Charge transfer with three strictly correlated electrons on 10 sites of a diamond lattice

A finite lattice model has three electrons, at most one per site. With coordinates in units of 1/√3, the sites are A (3,0,0), B (2,1,1), C (3,2,2), D (1,4,2), E (2,3,3), F (2,1,5), G (0,3,5), H (2,5,5), J (1,4,6), K (2,3,7). The Coulomb pair energy 100/r is rounded to w = 100, 61, 52, 43, 40, 35, 33, 31, 29, 27, 26, 24, 23, 23 at squared distances r² = 1, 8/3, 11/3, 16/3, 19/3, 8, 9, 32/3, 35/3, 40/3, 43/3, 17, 56/3, 59/3. For 0 ≤ x ≤ 0.8 the mean occupations are ρ = A 0.1, B x, C x, D 0.9 − x, E 0.3, F 0.2, G 0.8 − x, H 0.2, J 0.3, K 0.2. A plan is a mixture of configurations (lists of occupied sites) with these means, and V(x) is the least mean repulsion of any plan.

The pair energies are
    B   C  D   E  F  G  H   J   K
A 100  61 35  40 33 26 24  23  23
B     100 52  61 43 35 31  29  27
C         61 100 52 40 40  35  33
D            100 40 52 52  43  33
E                61 61 61  52  43
F                   61 43  52  61
G                      61 100  61
H                         100  61
J                             100

Lower bounds. For a potential u on the sites, let c be the least of repulsion minus summed u over the 120 configurations. Averaging over a plan gives V(x) ≥ c + Σ u_i ρ_i(x), a line of slope u_B + u_C − u_D − u_G. Each u below is optimal at the stated x, and a configuration that attains c is in brackets.
1. At x = 0, u = (0, 30, 44, 86, 104, 44, 104, 56, 86, 37) has c = 127 − 208 = −81 (AEG) and Σuρ = 245 − 116x, so V ≥ 164 − 116x.
2. At x = 0.8, u = (25, 73, 118, 32, 89, 34, 15, 11, 4, 0) has c = 201 − 232 = −31 (ACE) and Σuρ = 80.2 + 144x, so V ≥ 49.2 + 144x.
3. Lines 1 and 2 cross at x ≈ 0.44, where u = (0, 29, 44, 42, 60, 40, 49, 30, 35, 23) has c = 127 − 109 = 18 (AEG) and Σuρ = 124.1 − 18x, so V ≥ 142.1 − 18x.
4. Lines 1 and 3 cross at x ≈ 0.22, where u = (0, 29, 44, 68, 86, 40, 70, 56, 56, 37) has c = 127 − 156 = −29 (AEG) and Σuρ = 186.4 − 65x, so V ≥ 157.4 − 65x.
5. Lines 2 and 3 cross at x ≈ 0.57, where u = (14, 62, 80, 40, 61, 26, 26, 22, 12, 0) has c = 127 − 120 = 7 (ACG) and Σuρ = 89.7 + 76x, so V ≥ 96.7 + 76x.
6. Lines 1 and 4 cross at x ≈ 0.13, where u = (0, 30, 44, 83, 101, 41, 71, 56, 56, 37) has c = 127 − 172 = −45 (AEG) and Σuρ = 205.4 − 80x, so V ≥ 160.4 − 80x.
7. Lines 3 and 4 cross at x ≈ 0.33, where u = (0, 30, 45, 61, 80, 42, 64, 49, 49, 38) has c = 127 − 144 = −17 (AEG) and Σuρ = 170.6 − 50x, so V ≥ 153.6 − 50x.
8. Lines 3 and 5 cross at x ≈ 0.48, where u = (0, 29, 44, 26, 44, 24, 33, 14, 19, 7) has c = 127 − 77 = 50 (ACG) and Σuρ = 77.7 + 14x, so V ≥ 127.7 + 14x.
9. Lines 2 and 5 cross at x ≈ 0.70, where u = (14, 62, 80, 36, 58, 26, 22, 18, 11, 0) has c = 127 − 116 = 11 (ACG) and Σuρ = 80.9 + 84x, so V ≥ 91.9 + 84x.
10. Lines 4 and 7 cross at x ≈ 0.25, where u = (0, 29, 44, 61, 79, 40, 63, 49, 49, 37) has c = 127 − 142 = −15 (AEG) and Σuρ = 168.9 − 51x, so V ≥ 153.9 − 51x.
11. Lines 3 and 7 cross at x ≈ 0.36, where u = (0, 30, 45, 48, 67, 42, 51, 36, 36, 25) has c = 127 − 118 = 9 (AEG) and Σuρ = 135.5 − 24x, so V ≥ 144.5 − 24x.
12. Lines 2 and 9 cross at x ≈ 0.71, where u = (25, 71, 116, 37, 94, 34, 20, 18, 11, 0) has c = 201 − 235 = −34 (ACE) and Σuρ = 93.7 + 130x, so V ≥ 59.7 + 130x.

Upper bounds. At both ends, and wherever the highest line changes, a plan attains it:
x = 0: 0.2 DEG + 0.2 DFJ + 0.2 DGH + 0.2 DGK + 0.1 AEG + 0.1 DGJ costs 0.2·213 + 0.2·135 + 0.2·165 + 0.2·146 + 0.1·127 + 0.1·195 = 164.
Lines 1 and 6, x = 3.6/36 = 0.1: 0.2 DFJ + 0.2 DGK + 0.1 AEG + 0.1 BDG + 0.1 CDG + 0.1 DEJ + 0.1 DGH + 0.1 EGH costs 0.2·135 + 0.2·146 + 0.1·127 + 0.1·139 + 0.1·153 + 0.1·195 + 0.1·165 + 0.1·183 = 152.4.
Lines 6 and 4, x = 3/15 = 0.2: 0.2 BEJ + 0.2 CDG + 0.2 DGK + 0.1 AEG + 0.1 DFH + 0.1 DFJ + 0.1 DGH costs 0.2·142 + 0.2·153 + 0.2·146 + 0.1·127 + 0.1·135 + 0.1·135 + 0.1·165 = 144.4.
Lines 4 and 10, x = 3.5/14 = 0.25: 0.2 BEJ + 0.2 CDG + 0.2 DGK + 0.15 DFH + 0.1 AEG + 0.05 BDJ + 0.05 CGH + 0.05 DFJ costs 0.2·142 + 0.2·153 + 0.2·146 + 0.15·135 + 0.1·127 + 0.05·124 + 0.05·141 + 0.05·135 = 141.15.
Lines 10 and 7, x = 0.3: 0.2 BEJ + 0.2 CDG + 0.1 AEG + 0.1 BDK + 0.1 CGH + 0.1 DFH + 0.1 DFJ + 0.1 DGK costs 0.2·142 + 0.2·153 + 0.1·127 + 0.1·112 + 0.1·141 + 0.1·135 + 0.1·135 + 0.1·146 = 138.6.
Lines 7 and 11, x = 9.1/26 = 0.35: 0.2 CDG + 0.15 BDK + 0.15 BEJ + 0.15 CGH + 0.15 DFJ + 0.1 AEG + 0.05 BEK + 0.05 DFH costs 0.2·153 + 0.15·112 + 0.15·142 + 0.15·141 + 0.15·135 + 0.1·127 + 0.05·131 + 0.05·135 = 136.1.
Lines 11 and 3, x = 2.4/6 = 0.4: 0.2 BEJ + 0.2 CDG + 0.1 AEG + 0.1 BDK + 0.1 BFH + 0.1 CDK + 0.1 CGH + 0.1 DFJ costs 0.2·142 + 0.2·153 + 0.1·127 + 0.1·112 + 0.1·117 + 0.1·127 + 0.1·141 + 0.1·135 = 134.9.
Lines 3 and 8, x = 14.4/32 = 0.45: 0.2 BEJ + 0.2 BFH + 0.2 CDG + 0.15 CDK + 0.1 AEG + 0.05 BDJ + 0.05 CDJ + 0.05 CGK costs 0.2·142 + 0.2·117 + 0.2·153 + 0.15·127 + 0.1·127 + 0.05·124 + 0.05·139 + 0.05·134 = 134.
Lines 8 and 5, x = 31/62 = 0.5: 0.3 BEJ + 0.2 BFH + 0.2 CDG + 0.2 CDK + 0.1 ACG costs 0.3·142 + 0.2·117 + 0.2·153 + 0.2·127 + 0.1·127 = 134.7.
Lines 5 and 9, x = 4.8/8 = 0.6: 0.3 BEJ + 0.2 CDK + 0.1 ACG + 0.1 BCG + 0.1 BCH + 0.1 BDF + 0.1 CFH costs 0.3·142 + 0.2·127 + 0.1·127 + 0.1·175 + 0.1·171 + 0.1·135 + 0.1·135 = 142.3.
Lines 9 and 12, x = 32.2/46 = 0.7: 0.2 BCH + 0.2 BCJ + 0.2 BEK + 0.2 CDF + 0.1 ACG + 0.1 BEJ costs 0.2·171 + 0.2·164 + 0.2·131 + 0.2·153 + 0.1·127 + 0.1·142 = 150.7.
Lines 12 and 2, x = 10.5/14 = 0.75: 0.3 BCJ + 0.2 BCH + 0.2 BEK + 0.15 CDF + 0.05 ACE + 0.05 ACG + 0.05 BEF costs 0.3·164 + 0.2·171 + 0.2·131 + 0.15·153 + 0.05·201 + 0.05·127 + 0.05·165 = 157.2.
x = 0.8: 0.3 BCJ + 0.2 BCH + 0.1 ACE + 0.1 BCK + 0.1 BEF + 0.1 BEK + 0.1 CDF costs 0.3·164 + 0.2·171 + 0.1·201 + 0.1·160 + 0.1·165 + 0.1·131 + 0.1·153 = 164.4.
Mixing neighbouring plans attains it in between, so V is exact throughout. Its greatest sag below its end-to-end chord is 30.23, and relative to that the largest gap was 71% with 2 lines, 28% with 3 or 4, 3.6% with 5 or 6, 3.5% with 7, 2.6% with 8 and 1.8% with 9 to 11.

At a kink two potentials are optimal, so their difference stops a combination of counts n from fluctuating:
x | slope | in every optimal plan
0.1 | −116 → −80 | 11n(G) + 10n(J) + n(DEF) = 12, and also n(GJ) = 1
0.2 | −80 → −65 | 15n(DE) + n(BFG) = 16
0.25 | −65 → −51 | n(ABCFK) = 1
0.3 | −51 → −50 | n(F) − n(ADHJ) = −1
0.35 | −50 → −24 | n(ABCF) = 1
0.4 | −24 → −18 | 2n(A) + n(BCJ) − 4n(DH) − 5n(E) = −3, and also n(DEH) = 1
0.45 | −18 → 14 | n(ABC) = 1
0.5 | 14 → 76 | 43n(C) + 40n(B) + 24n(E) + 21n(AD) + 15n(H) + 9n(F) = 64, and also n(BC) = 1
0.6 | 76 → 84 | 4n(DGH) + 3n(E) + n(J) = 4, and also n(DEGH) = 1
0.7 | 84 → 130 | 36n(CE) + 11n(A) + 9n(B) + 8n(F) + n(D) − 2n(G) = 45, and also n(CE) = 1
0.75 | 130 → 144 | 7n(BC) + 5n(AFK) − 2n(HJ) = 12, and also n(ABCFK) = 2
For any bias b between 14 and 76, V(x) − bx is least at x = 0.5.